A waveguide of width 3 with two bulges

x | 0 | 4 | 10 | 16 | 18 | 22 | 24 | 26 | 32
ceiling | 3 | 1 | −1 | −1 | 1 | 5 | 2 | 2 | −1
floor | 0 | −2 | −3 | −2 | −2 | −1 | −2 | −3 | −4

Two hard walls run straight between these heights, and level beyond them. Bound the eigenvalues λₙ of −∇² below the continuum.

Bounds are rounded outwards (lower ones down, upper ones up), and all levels with the potential V are rounded down. Gaps and percentages come from the printed numbers.

The continuum's edge is π²/9 = 1.096623. A cross-section of width w costs at least V = π²/w², so the lowest level of −f″ + Vf is a lower bound. Trial states f(x) times the local transverse ground state instead see W = V + (π²(a² + ab + b²)/3 + (a − b)²/4)/w², where a and b are the floor's and ceiling's slopes. So every level of −f″ + Wf is an upper bound (Born–Huang).

x | w | a, b | Ww²
0 to 4 | 3 | −1/2, −1/2 | 5π²/4 = 12.34
4 to 10 | 3 to 2 | −1/6, −1/3 | 115π²/108 + 1/144 = 10.52
10 to 16 | 2 to 1 | 1/6, 0 | 109π²/108 + 1/144 = 9.968
16 to 18 | 1 to 3 | 0, 1 | 4π²/3 + 1/4 = 13.41
18 to 22 | 3 to 6 | 1/4, 1 | 23π²/16 + 9/64 = 14.33
22 to 24 | 6 to 4 | −1/2, −3/2 | 25π²/12 + 1/4 = 20.81
24 to 26 | 4 to 5 | −1/2, 0 | 13π²/12 + 1/16 = 10.75
26 to 32 | 5 to 3 | −1/6, −1/2 | 121π²/108 + 1/36 = 11.09

At the energy edge − κ², the solution that decays on the left starts with f′/f = κ. By Sturm, a level lies lower exactly if f has a node or ends with f′/f < −κ. In unit steps, integrate with each step's least V at κ = 0.82, and with its largest W at κ = 0.61. The integration carries unrounded values.

to x | w there | least V | f′/f | largest W | f′/f
1 | 3 | 1.097 | 0.820 | 1.371 | 0.761
2 | 3 | 1.097 | 0.820 | 1.371 | 0.795
3 | 3 | 1.097 | 0.820 | 1.371 | 0.802
4 | 3 | 1.097 | 0.820 | 1.371 | 0.804
5 | 17/6 | 1.097 | 0.820 | 1.310 | 0.773
6 | 8/3 | 1.229 | 0.884 | 1.479 | 0.851
7 | 5/2 | 1.388 | 0.967 | 1.683 | 0.960
8 | 7/3 | 1.579 | 1.062 | 1.932 | 1.082
9 | 13/6 | 1.813 | 1.167 | 2.240 | 1.218
10 | 2 | 2.102 | 1.285 | 2.629 | 1.369
11 | 11/6 | 2.467 | 1.421 | 2.966 | 1.490
12 | 5/3 | 2.936 | 1.578 | 3.588 | 1.685
13 | 3/2 | 3.553 | 1.763 | 4.430 | 1.920
14 | 4/3 | 4.386 | 1.986 | 5.607 | 2.206
15 | 7/6 | 5.552 | 2.261 | 7.323 | 2.567
16 | 1 | 7.251 | 2.611 | 9.968 | 3.039
17 | 2 | 2.467 | 1.478 | 13.409 | 3.561
18 | 3 | 1.097 | 0.916 | 3.352 | 1.669
19 | 15/4 | 0.702 | 0.636 | 1.592 | 1.017
20 | 9/2 | 0.487 | 0.430 | 1.019 | 0.667
21 | 21/4 | 0.358 | 0.252 | 0.708 | 0.389
22 | 6 | 0.274 | 0.074 | 0.520 | 0.119
23 | 5 | 0.274 | −0.078 | 0.832 | 0.200
24 | 4 | 0.395 | −0.117 | 1.301 | 0.587
25 | 9/2 | 0.487 | −0.062 | 0.672 | 0.334
26 | 5 | 0.395 | −0.098 | 0.531 | 0.094
27 | 14/3 | 0.395 | −0.142 | 0.509 | −0.126
28 | 13/3 | 0.453 | −0.131 | 0.590 | −0.307
29 | 4 | 0.526 | −0.038 | 0.693 | −0.491
30 | 11/3 | 0.617 | 0.148 | 0.825 | −0.753
31 | 10/3 | 0.734 | 0.379 | 0.998 | −1.625
32 | 3 | 0.888 | 0.588 | 1.232 | node

The first ends above −0.82 with no node, so no level is below 0.4242. The second has a node, so λ₁ ≤ 0.7246. These and finer steps give these levels, where with V only the first is a bound:

step | levels with V | with W
1 | 0.4339, 0.6150, 0.8679, 1.0797 | 0.7202, 0.9443
1/4 | 0.4755, 0.6483, 0.9222 | 0.6691, 0.8478, 1.0752
1/32 | 0.4891, 0.6594, 0.9387 | 0.6546, 0.8251, 1.0608

Cutting off a lead 1.5 widths down with a Robin wall of coefficient κ leaves a tail that costs at least its threshold minus κ². So λₙ is at least the smaller of that and the cut region's n-th level, which finite elements bound by Lehmann–Goerisch. The same functions, with tails that decay at the rate κ, give upper bounds. Binding is the edge minus the upper bound.

n | κ | lower | upper | binding/edge | gap/binding
1 | 0.7005 | 0.605704 | 0.605710 | 44.8% | 0.0012%
2 | 0.599 | 0.737719 | 0.737721 | 32.7% | 0.00056%
3 | 0.3005 | 1.00626 | 1.00627 | 8.24% | 0.011%

Neumann cuts at x = 0 and 32 leave level 4 at or above 1.251, so exactly three levels lie below the edge. Of the binding energies of the first three, in steps of 1/32, V gives 124%, 122% and 175%, and W gives 90%, 76% and 40%.